A one-dimensional mixture of one Bose gas and three Fermi gases with contact repulsion

Spinless particles fill an infinite line, with ħ = 1, total density 1 and pair potentials λc δ(x − x′). We bound the ground-state energy per particle, E, at λ = 0.02, 0.1, 1 and 5.

Species | Density | Mass | c with A | c with B | c with C | c with D
A (boson) | 0.2 | 1 | 2 | 3 | 0 | 0
B (fermion) | 0.4 | 1 | 3 | – | 1 | 5
C (fermion) | 0.3 | 2 | 0 | 1 | – | 2
D (fermion) | 0.1 | 1 | 0 | 5 | 2 | –

Bounds on E and e(γ) are rounded outwards (lower ones down, upper ones up). Gaps come from the printed numbers.

A Lieb–Liniger gas of density n, inverse mass μ and coupling g has the energy density μn³e(γ)/2, with γ = g/(μn). Here e rises from γ at weak coupling to π²/3, and is enclosed from its integral equation, at the unrounded γ. The lowest state of any symmetry is bosonic, so this is a lower bound for any set of species that share μ and g. Split H into such pieces, where the μ's of those that hold a species add to at most its 1/mass, and the g's of those that hold a pair to at most its λc. The pieces' energies add to a lower bound. Like fermions never meet, so their coupling counts as ∞.

λ | Piece | n | μ | g | γ | e(γ) ≥ | Energy
0.02 | BCD | 0.8 | 0.0082 | 0.02 | 3.05 | 1.364 | 0.00286
0.02 | AB | 0.6 | 0.013 | 0.04 | 5.13 | 1.789 | 0.00251
0.02 | BD | 0.5 | 0.014 | 0.08 | 11.4 | 2.402 | 0.00210
0.02 | CD | 0.4 | 0.0058 | 0.02 | 8.62 | 2.202 | 0.00041
0.02 | B | 0.4 | 0.9648 | ∞ | ∞ | 3.289 | 0.10154
0.02 | C | 0.3 | 0.486 | ∞ | ∞ | 3.289 | 0.02158
0.02 | D | 0.1 | 0.972 | ∞ | ∞ | 3.289 | 0.00160
So E ≥ 0.1326. Unused coupling: AB 0.02.
0.1 | BCD | 0.8 | 0.041 | 0.1 | 3.05 | 1.364 | 0.0143
0.1 | AB | 0.6 | 0.063 | 0.2 | 5.29 | 1.815 | 0.0123
0.1 | BD | 0.5 | 0.071 | 0.4 | 11.3 | 2.393 | 0.0106
0.1 | CD | 0.4 | 0.029 | 0.1 | 8.62 | 2.202 | 0.0020
0.1 | B | 0.4 | 0.825 | ∞ | ∞ | 3.289 | 0.0868
0.1 | C | 0.3 | 0.43 | ∞ | ∞ | 3.289 | 0.0191
0.1 | D | 0.1 | 0.859 | ∞ | ∞ | 3.289 | 0.0014
So E ≥ 0.146. Unused coupling: AB 0.1.
1 | BCD | 0.8 | 0.29 | 1 | 4.31 | 1.646 | 0.1222
1 | AB | 0.6 | 0.42 | 1.99 | 7.90 | 2.136 | 0.0969
1 | BD | 0.5 | 0.29 | 4 | 27.6 | 2.862 | 0.0519
1 | CD | 0.4 | 0.21 | 1 | 11.9 | 2.429 | 0.0163
1 | A | 0.2 | 0.58 | 0.01 | 0.0862 | 0.07594 | 0.0002
1 | D | 0.1 | 0.21 | ∞ | ∞ | 3.289 | 0.0003
So E ≥ 0.287. Unused coupling: AB 1.01.
5 | BCD | 0.8 | 0.5 | 5 | 12.5 | 2.461 | 0.3150
5 | AB | 0.6 | 0.5 | 9.3 | 31.0 | 2.904 | 0.1568
5 | A | 0.2 | 0.5 | 0.7 | 7.00 | 2.042 | 0.0041
5 | D | 0.1 | 0.5 | ∞ | ∞ | 3.289 | 0.0008
So E ≥ 0.476. Unused coupling: AB 5.7, BD 20, CD 5.

From above, a group of species shares one Lieb–Liniger wavefunction, with μ averaged over its particles and g over its pairs. Groups that overlap are independent, and add the mean field λc n n′ for each two of their species. Separate domains divide the line; n is then the density inside one, and its energy is weighted by its share.

λ | Group | Domain (share) | n | μ | g | γ | e(γ) ≤ | Energy
0.02 | A | 1 (1) | 0.2 | 1 | 0.04 | 0.200 | 0.1647 | 0.00066
0.02 | B | 1 (1) | 0.4 | 1 | ∞ | ∞ | 3.290 | 0.10528
0.02 | C | 1 (1) | 0.3 | 0.5 | ∞ | ∞ | 3.290 | 0.02221
0.02 | D | 1 (1) | 0.1 | 1 | ∞ | ∞ | 3.290 | 0.00165
Mean field adds 0.01240, so E ≤ 0.1422.
0.1 | A | 1 (1) | 0.2 | 1 | 0.2 | 1.00 | 0.6393 | 0.0026
0.1 | B | 1 (1) | 0.4 | 1 | ∞ | ∞ | 3.290 | 0.1053
0.1 | C | 1 (1) | 0.3 | 0.5 | ∞ | ∞ | 3.290 | 0.0222
0.1 | D | 1 (1) | 0.1 | 1 | ∞ | ∞ | 3.290 | 0.0016
Mean field adds 0.0620, so E ≤ 0.194.
1 | A | 1 (0.23) | 20/23 | 1 | 2 | 2.30 | 1.151 | 0.0870
1 | D | 1 (0.23) | 10/23 | 1 | ∞ | ∞ | 3.290 | 0.0311
1 | B | 2 (0.77) | 40/77 | 1 | ∞ | ∞ | 3.290 | 0.1776
1 | C | 2 (0.77) | 30/77 | 0.5 | ∞ | ∞ | 3.290 | 0.0375
Mean field adds 0.1558, so E ≤ 0.489.
5 | A | 1 (0.47) | 20/47 | 1 | 10 | 23.5 | 2.798 | 0.0507
5 | CD | 1 (0.47) | 40/47 | 0.625 | ∞ | ∞ | 3.290 | 0.2979
5 | B | 2 (0.53) | 40/53 | 1 | ∞ | ∞ | 3.290 | 0.3748
So E ≤ 0.724.

Method | λ = 0.02 | λ = 0.1 | λ = 1 | λ = 5
E ≥, pieces of one species (0.03 s per λ) | 0.1297 | 0.131 | 0.138 | 0.141
E ≥, pieces of up to two species (0.07 s) | 0.1321 | 0.144 | 0.260 | 0.382
E ≥, pieces of up to three species (0.07 s) | 0.1326 | 0.146 | 0.287 | 0.476
E ≥, pieces of up to four species (0.08 s) | 0.1326 | 0.146 | 0.287 | 0.476
E ≤, all independent | 0.1422 | 0.194 | 0.759 | 3.242
E ≤, one group | 1.3982 | 1.399 | 1.399 | 1.399
E ≤, all apart | 0.7280 | 0.806 | 1.059 | 1.261
E ≤, best grouping | 0.1422 | 0.194 | 0.489 | 0.724
best gap/upper bound | 6.8% | 25% | 41% | 34%